Is there a gap in a qubit chain with the moves 010 ↔ 100 and 101 ↔ 110?

Each site of an infinite chain has the states |0⟩, |1⟩, and H = Σhᵢ, where hᵢ acts on 3 consecutive sites as P₁ + P₂ + P₃, with orthogonal projectors on
P₁: 2|010⟩ − |100⟩
P₂: |101⟩ − |110⟩
P₃: |011⟩
Bound Δ, the infimum of the positive spectrum over all finite defects and domain walls between zero-energy states.

All bounds are rounded outwards (lower ones down, upper ones up). The percentage width comes from the printed bounds, as does the percentage after “at least”, which is rounded down.

The moves conserve the count N(1). Up to period 3, the repeating patterns on which no term acts are 0 and 1.

Upper bounds. H maps a finite defect in such patterns only to other shapes and positions of it, and any positive level among these is at least Δ (z is the Bloch phase per step, tried at ±1). A search of hundreds of defects for low levels gave these examples:
- …000 111… cannot move. On it H = 1.
- …000 1 000… only hops, in steps of 1. On it 5H = 5 − 2z − 2z⁻¹. At z = 1 this is 1/5.
- …111 01100001 000… reaches more than 1000 shapes. Keeping 3, 10, 40, 200, 1000 of them, always adding the narrowest neighbour (widths up to 8, 8, 8, 9, 11), and minimizing ⟨H²⟩/⟨H⟩, which ignores zero modes, gives Δ ≤ 1.52, 0.229, 0.16267, 0.161859, 0.161795.

On 4 sites, h₁+h₂ splits the strings on which it acts into connected classes:
0010 0100 1000: [[4,−2,0], [−2,5,−2], [0,−2,1]]/5, eigenvalues 0, 3/5, 7/5
0011 (and 1 more with this spectrum): 1
0101 0110 1001: [[13,−5,−4], [−5,15,0], [−4,0,2]]/10, characteristic polynomial (x − 1)(10x² − 20x + 1), eigenvalues (10 − 3√10)/10, 1, (10 + 3√10)/10
1010 1100: [[13,−9], [−9,7]]/10, characteristic polynomial 10x² − 20x + 1, eigenvalues (10 − 3√10)/10, (10 + 3√10)/10
1011 1101 1110: [[3,−1,0], [−1,2,−1], [0,−1,1]]/2, characteristic polynomial (x − 1)(4x² − 8x + 1), eigenvalues (2 − √3)/2, 1, (2 + √3)/2

On 5 sites, h₁+h₂+h₃ has these lowest classes:
00010 00100 01000 10000: [[4,−2,0,0], [−2,5,−2,0], [0,−2,5,−2], [0,0,−2,1]]/5, characteristic polynomial x(x − 1)(25x² − 50x + 17), eigenvalues 0, (5 − 2√2)/5, 1, (5 + 2√2)/5
00011 (and 2 more with this spectrum): 1
00101 00110 01001 10001: [[13,−5,−4,0], [−5,15,0,0], [−4,0,10,−4], [0,0,−4,2]]/10, characteristic polynomial 50x⁴ − 200x³ + 247x² − 94x + 1, eigenvalues 0.0110, 0.714, 1.29, 1.99
01010 01100 10010 10100 11000: [[21,−9,−4,0,0], [−9,17,0,0,0], [−4,0,10,−4,0], [0,0,−4,15,−9], [0,0,0,−9,7]]/10, characteristic polynomial 625x⁵ − 4375x⁴ + 10650x³ − 10625x² + 3839x − 180, eigenvalues 0.0547, 0.714, 1.18, 2.17, …
10101 10110 11001 11010 11100: [[18,−5,−9,0,0], [−5,20,0,−5,0], [−9,0,7,0,0], [0,−5,0,18,−9], [0,0,0,−9,7]]/10, characteristic polynomial (20x² − 50x + 9)(20x³ − 90x² + 99x − 11), eigenvalues 0.125, (25 − √445)/20, 1.57, (25 + √445)/20, …
10111 11011 11101 11110: [[3,−1,0,0], [−1,4,−1,0], [0,−1,2,−1], [0,0,−1,1]]/2, characteristic polynomial (x − 1)(2x³ − 8x² + 8x − 1), eigenvalues 0.145, 1, 1.40, 2.45

A short certificate, checked exactly, is M = 0.09{h₁,h₂} + 0.45{h₂,h₃} + 0.38{h₃,h₄} + 0.08{h₄,h₅} + 0.3{h₁,h₃} + 0.6{h₂,h₄} + 0.1{h₃,h₅} + 0.4{h₁,h₄} + 0.6{h₂,h₅} + {h₁,h₅} + ΣᵢΣ_P aᵢ(P) Pᵢ ≥ 0, where h = ΣP:
projector | a₁, a₂, a₃, a₄, a₅ | 1 − Σa
P₁ | 0.03, 0.2, 0.4, 0.25, 0.02 | 0.1
P₂ | 0.06, 0.19, 0.44, 0.17, 0.04 | 0.1
P₃ | 0.05, 0.2, 0.25, 0.3, 0.1 | 0.1
The anticommutators have total weight 1 at each distance up to 4, as in H², and farther terms commute and have products ≥ 0. So the translates of M add up to at most H² − 0.1H, and Δ ≥ 0.1.

Lower bounds. Let εₘ be the least nonzero level of m consecutive terms with open ends. Terms more than 2 apart commute, so their products are ≥ 0, and ‖h‖ ≤ 1. Squaring the block and adding its translates, as Knabe did, then gives Δ ≥ (mεₘ − 2²)/(m − 2), which no length below makes positive. More flexibly, a semidefinite program makes Σᵢⱼhᵢhⱼ/(m − |i − j|) − γΣhᵢ/m + Y⊗1 − 1⊗Y ≥ 0 on the block, where Y acts on the excited states of m − 1 terms, within each class of strings that they connect. Over all translates Y cancels and only distant products are missing, so H² ≥ γH and Δ ≥ γ.
m | largest matrix | εₘ ≥ | in the class of | unknowns in Y | γ | seconds
3 | 5 | 0.0109 | 00101 | 20 | 0.0685 | 0.05
4 | 9 | 0.00258 | 000101 | 69 | 0.150 | 0.08
5 | 14 | 0.000633 | 0000101 | 224 | 0.16095 | 0.1
6 | 28 | 0.000157 | 00000101 | 755 | 0.16162 | 0.4
7 | 48 | 0.00003 | 000000101 | 2568 | 0.161764 | 4
8 | 90 | 0.000009 | 0000000101 | – | not run | 0.08
9 | 165 | 0.000002 | 00000000101 | – | not run | 0.2

What mattered at m = 6. Each version of that inequality is limited by a worst block state (uncertified), whose products at distance 0, 1, … add up to about the best γ, in units of its energy. With Y = 0 it has <1, <1, 2, 7, 48, 43% of its energy on successive terms, whereas Y forces equal shares.
version | % of its energy in the leading parts of h | products by distance | γ
Y = 0 | P₂: 43, P₁: 36, P₃: 21 | 1.000, −1.200, ≈0, ≈0, ≈0, ≈0 | none
no products beyond distance 2 | P₂: 81, P₃: 13, P₁: 6 | 1.000, −1.009, 0.128 | 0.119
full | P₂: 80, P₃: 15, P₁: 5 | 1.000, −1.043, 0.172, 0.025, 0.008, 0.001 | 0.16162

So 0.161764 ≤ Δ ≤ 0.161795, a width of 0.019% of the upper bound. The level ε₉ ≤ 0.000003, with ≈0, ≈0, ≈0, <1, <1, 2, 7, 48, 43% of its energy on successive terms, lies at least 99% below Δ: the ends put it inside the bulk gap.